Cutting a C₂₂H₁₂ hydrocarbon with two pentagons and four hexagons into fragments: lower bounds in the Hubbard model

The molecule is C₂₂H₁₂, with the SMILES C1=CC=C2C(=C1)C=C1C=CC3=CC4=CC=CC4=C4C=C2C1=C34. Its 22 carbons, numbered in that order, have one π orbital each, and the 27 bonds are 1–2–3–4–5–6, 7–8–…–22, 1–6, 4–20, 5–7, 8–21, 11–22, 13–17 and 18–22. The Hamiltonian is H = −t Σ hᵢⱼ + U Σ nᵢ↑nᵢ↓, where hᵢⱼ = Σσ (c†ᵢσ cⱼσ + h.c.) hops along a bond. Here t = 1 and U = 3, so energies are in units of t.

We bound E₀, the lowest energy of this finite lattice model with 22 π electrons, using interacting pieces of at most six atoms.

Bounds are rounded outwards (lower ones down, upper ones up), unless marked “about”. Gaps and percentages come from the printed numbers.

From above, the best determinant found, which breaks spin symmetry with |n↑ − n↓| up to 0.63, gives −15.060 and a matrix-product state of bond dimension 300 gives E₀ ≤ −17.422, with a hopping energy of −27.3. For a lower bound, put xᵢ = nᵢ − 1 and qᵢ = xᵢ²/2. Since Σxᵢ = 0, the on-site terms equal 3Σqᵢ, and any multiple μΣxᵢ can be subtracted. If H is cut into pieces, E₀ is at least the sum of their lowest eigenvalues, each taken over all electron numbers N and spins S (Anderson's bound).

Start with the bonds. Each term is shared equally among those of the 27 pieces that contain it. Here μ = 0. Like pieces share a row.

piece | how many | N, S | energy ≥
−h₁₂ + (3/2)(q₁ + q₂) | 6 | 2, 0 | −1.3861
−h₃₄ + (3/2)q₃ + q₄ | 12 | 2, 0 | −1.4704
−h₄₅ + q₄ + q₅ | 9 | 2, 0 | −1.5616

So E₀ ≥ −6×1.3861 − 12×1.4704 − 9×1.5616 = −40.0158. The pieces' ground states disagree: ⟨q₄⟩ is 0.175 in {3, 4} but 0.189 in {4, 20} (the trial state has 0.167). Moving a little of a term to the piece where it contributes the higher energy raises the sum.

The next table tunes the shares, then adds a free-electron piece that spans the whole graph (its minimum is −Σ|one-electron levels|), and then lets overlapping pieces trade terms Sᵢ·Sⱼ, xᵢxⱼ and longer hops that cancel in the sum. Each entry has its own tuned μ.

pieces | how many | atoms in each | equal | tuned | free piece | trades | gap/hopping energy | seconds
bonds | 27 | 2 | −40.02 | −39.97 | −27.17 | −27.17 | 36% | 7.3
stars (an atom and its neighbours) | 22 | 3–4 | −23.89 | −21.27 | −21.24 | −21.06 | 13% | 11
connected triples | 42 | 3 | −26.87 | −25.10 | −23.20 | −23.02 | 21% | 31
pentagons and hexagons | 6 | 5–6 | −22.21 | −21.96 | −21.20 | −20.99 | 13% | 18
bonds with all their neighbours | 27 | 4–6 | −23.59 | −20.56 | −20.54 | −19.03 | 5.9% | 180

For the bonds with all their neighbours, the three steps remove 49%, 0.3% and 24% of the equal shares' gap. Without the free piece, the tuned bonds do worse than simply dropping U, which gives about −30.75.

Here is a whole certificate on the pentagons and hexagons, with the shares from the column “free piece” rounded. Here μ = −0.1. A piece's slack is its mean in the trial state less its bound.

piece | copies | N, S | energy ≥ | slack
−(h₁₂ + h₁₆) − 0.9h₂₃ − 0.6h₃₄ − 0.2h₄₅ − 0.7h₅₆ + 3(q₁ + q₂ + q₃ + q₆) + 1.5q₄ + 1.4q₅ + 0.1(x₁ + x₂ + x₃ + x₄ + x₅ + x₆) | 1 | 6, 0 | −3.068 | 0.349
−0.3(h₄₅ + h₄,₂₀) − 0.7h₅₇ − 0.6h₇₈ − 0.2h₈,₂₁ − 0.1h₂₀,₂₁ + 1.5q₄ + 1.6q₅ + 3q₇ + 1.2q₈ + q₂₀ + 0.3q₂₁ + 0.1(x₇ + x₈) | 1 | 6, 0 | −1.430 | 0.538
−0.7h₈₉ − 0.4(h₈,₂₁ + h₁₁,₂₂) − h₉,₁₀ − 0.8h₁₀,₁₁ − 0.3h₂₁,₂₂ + 1.8q₈ + 3(q₉ + q₁₀) + 1.9q₁₁ + 1.3q₂₁ + 1.6q₂₂ + 0.1(x₉ + x₁₀) | 1 | 6, 0 | −2.435 | 0.572
−0.7(h₁₁,₁₂ + h₁₂,₁₃) − 0.2(h₁₁,₂₂ + h₁₃,₁₇ + h₁₈,₂₂) − 0.4h₁₇,₁₈ + 1.1(q₁₁ + q₁₇) + 3q₁₂ + 1.3q₁₃ + 1.5q₁₈ + 0.3q₂₂ + 0.1(x₁₁ + x₁₂ + x₁₃ + x₁₇ + x₂₂) | 1 | 6, 0 | −1.724 | 0.586
−0.8(h₁₃,₁₄ + h₁₆,₁₇) − 0.6h₁₃,₁₇ − h₁₄,₁₅ − 0.9h₁₅,₁₆ + 1.7q₁₃ + 3(q₁₄ + q₁₅ + q₁₆) + 1.9q₁₇ + 0.1(x₁₄ + x₁₅ + x₁₆) | 1 | 5, 1/2 | −2.608 | 0.316
−0.6h₁₈,₁₉ − 0.4(h₁₈,₂₂ + h₂₁,₂₂) − 0.7h₁₉,₂₀ − 0.5h₂₀,₂₁ + 1.5q₁₈ + 3q₁₉ + 2q₂₀ + 1.4q₂₁ + 1.1q₂₂ | 1 | 5, 1/2 | −1.524 | 0.475
−0.1(h₂₃ + h₁₅,₁₆) − 0.4(h₃₄ + h₇₈ + h₈,₂₁ + h₁₁,₂₂ + h₁₈,₁₉ + h₁₈,₂₂ + h₂₀,₂₁) − 0.5h₄₅ − 0.7h₄,₂₀ − 0.3(h₅₆ + h₅₇ + h₈₉ + h₁₁,₁₂ + h₁₂,₁₃ + h₁₉,₂₀ + h₂₁,₂₂) − 0.2(h₁₀,₁₁ + h₁₃,₁₄ + h₁₃,₁₇ + h₁₆,₁₇) − 0.6h₁₇,₁₈ + 0.1(x₁₈ + x₁₉ + x₂₀ + x₂₁) | 1 | free | −8.576 | 1.107

So E₀ ≥ −3.068 − 1.430 − 2.435 − 1.724 − 2.608 − 1.524 − 8.576 = −21.365. The slacks add up to 3.943, which is this certificate's gap, and 28% of that lies in the free piece. The best entry in the table of all the cuts gives −19.03 ≤ E₀ ≤ −17.422.